Moment hierarchy for a compass-type model on the Cairo pentagonal lattice, K = (1, 1)

Spins 1/2 with Pauli matrices σ = (X, Y, Z) sit on the infinite Cairo pentagonal lattice (the dual of the tiling 3².4.3.4). Its 2D cell has six sites (A1, A2, B1 to B4), and B4(1,−1) is B4 shifted by (1,−1) cells. Each cell's ten bonds form two symmetry classes:
class 1, K₁ = 1: x-bonds A1–B3, A1–B4(1,−1), A2–B3, A2–B4; y-bonds A1–B1, A1–B2(1,0), A2–B1(0,1), A2–B2 (making a connected net)
class 2, K₂ = 1: z-bonds B1–B2, B3–B4(1,0) (making dimers)
H = Σ K σᵞᵢσᵞⱼ counts each bond once. Here γ is the bond's own axis. Bound the ground-state energy per site, e.

Bounds and proved ranges are rounded outwards (lower ends down, upper ends up). Gaps and percentages come from the printed numbers.

Let k₁, k₂ be the means of ⟨σᵞσᵞ⟩ over each class. Then e = (4/3)k₁ + (1/3)k₂. A symmetry that permutes the bonds' axes permutes X, Y and Z with them, by a rotation that includes time reversal if the permutation is odd. Squares give a first bound. Products are symmetrized, so that anticommuting strings cancel, and a string outside H is bounded by ±1.
Call A1 site 0 and B3, B4(1,−1), B1, B2(1,0) sites 1 to 4, with T₁ = X₀X₁+X₀X₂+Y₀Y₃+Y₀Y₄. For V = 2.8 + T₁,
  0 ≤ V² = 7.84 + 5.6 T₁ + T₁².
On average T₁ = 4k₁ and T₁² ≤ 8, so 22.4 k₁ ≥ −15.84.
Call B1 site 0 and A1, A2(0,−1), B2 sites 1 to 3, with T₁ = Y₀Y₁+Y₀Y₂ and T₂ = Z₀Z₃. For V = 1.4 + 0.5 T₁ + T₂,
  0 ≤ V² = 1.96 + 1.4 T₁ + 2.8 T₂ + 0.25 T₁² + T₁T₂ + T₂².
On average T₁ = 2k₁, T₂ = k₂, T₁² ≤ 4, T₁T₂ = 0 and T₂² = 1, so 2.8 k₁ + 2.8 k₂ ≥ −3.96.
Multiplying by 0.04464 and 5/42 and adding gives e ≥ −1.17853 + R, with the remainder R = 0.00007 k₁ (rounded away from zero). Since k₁ ≥ −1, R ≥ −0.00007. So e ≥ −1.1786.

Any state bounds e from above. These repeat a unit along the given cell vectors, perhaps with commuting or disjoint gates on top, so that interval arithmetic can evaluate them on the infinite lattice.
optimized unit | repeated by | e ≤
six unentangled spins | (1,0) (0,1) | −0.9428
six spins with 10 commuting gates exp(−iθSᶻSᶻ), one a bond, in local axes | (1,0) (0,1) | −1 + 10⁻⁶
one 12-site cluster | (1,1) (1,−1) | −1.0064
one 12-site cluster joined by three 4-site gates | (1,1) (1,−1) | −1.0114

The matrix ⟨P†Q⟩ over any list of operators is positive semidefinite in every state. A ground state averaged over symmetries keeps its energy, so entries can be equated under translations and 8 point operations, and many vanish or coincide by spin symmetries and time reversal. Optimizing over the remaining entries, or moments, is a semidefinite program, whose dual certificate is verified in interval arithmetic. Lists are centred on A1 and B1, with 1 included, and reach is the sum of an operator's sites' distances from the centre, in bonds. For example, with A1, B3, B1, B4(1,−1) as sites 0 to 3, the matrix's real part includes
P \ Q | X₀ | X₁ | X₃ | iZ₀Y₂
X₀ | 1 | k₁ | k₁ | k₁
X₁ | k₁ | 1 | ⟨X₁X₃⟩ | 0
X₃ | k₁ | ⟨X₁X₃⟩ | 1 | 0
iZ₀Y₂ | k₁ | 0 | 0 | 1

rung | operators added (how many at each centre) | moments | e ≥ | relative gap to −1.0114 | uncertified k₁, k₂ | seconds
1 | X, Y, Z to reach 1 (15+12); H's own bond strings to reach 1 (4+3) | 4 | −1.1786 | 17% | −0.71, −0.71 | <0.1
2 | X, Y, Z to reach 8 (435+429); H's own bond strings to reach 16 (220+215) | 597 | −1.1786 | 17% | −0.71, −0.71 | 3
3 | other Pauli strings on bonds to reach 16 (1760+1720) | 655 | −1.0566 | 4.5% | −0.65, −0.56 | 4
4 | products of spins two steps apart to reach 7 (954+909) | 1242 | −1.0528 | 4.1% | −0.65, −0.57 | 7
5 | three-spin products to reach 3 (378+297) | 1356 | −1.0294 | 1.8% | −0.65, −0.48 | 11
6 | products of spins two steps apart to reach 15 (4230+4167); three-spin products to reach 15 (5994+5697) | 3565 | −1.0284 | 1.7% | −0.65, −0.47 | 76
Three-spin products live on connected triples.

Starting from rung 5's −1.0294, each group of operators is either dropped or extended by one shell, and the extensions' gains were used to choose rung 6:
operators | e ≥ if dropped | next reach (how many) | moments | e ≥ if extended
X, Y, Z | −1.0315 | not run | – | –
H's own bond strings | −1.0337 | not run | – | –
other Pauli strings on bonds | −1.0315 | not run | – | –
products of spins two steps apart | −1.0343 | 8 (1314+1278) | 1433 | −1.0293
three-spin products | −1.0528 | 5 (702+648) | 1605 | −1.0292
Dropping three-spin products costs most, 0.0234 or 130% of that rung's gap. Adding other Pauli strings on bonds gained 0.122 at first, but only 0.0021 of that is lost by dropping them now.

Rung 6 raises the −1.1786 worked out above to −1.0284, with a separate certificate that isn't printed. So −1.0284 ≤ e ≤ −1.0114, which is 0.0686 to 0.0856 below the unentangled state's −0.9428. Diagonalizing 12 sites with periods (1,1) (1,−1) gives an uncertified −1.0356, which the lower bound rules out for the infinite lattice. Minimizing and maximizing a mean under rung 5 and e ≤ −1.0114 bounds it too.
symmetry-averaged mean | rung 6, uncertified | best trial state | proved range
k₁ | −0.653 | −0.661 | −0.690 to −0.599
k₂ | −0.474 | −0.390 | −0.636 to −0.274

At other values of K₂, rung 5 and a state with commuting gates, its repeating unit and angles chosen afresh for each row, give these bounds, beside the rung's uncertified means:
K₂ | e ≥ | e ≤ | relative gap | k₁ | k₂
0.25 | −0.9486 | −0.9464 | 0.23% | −0.70 | −0.14
0.5 | −0.9656 | −0.9574 | 0.86% | −0.69 | −0.27
0.75 | −0.9932 | −0.9753 | 1.8% | −0.67 | −0.39
1.25 | −1.0721 | −1.0307 | 4.0% | −0.63 | −0.54
1.5 | −1.1194 | −1.0671 | 4.9% | −0.62 | −0.59
2 | −1.2240 | −1.1626 | 5.3% | −0.59 | −0.66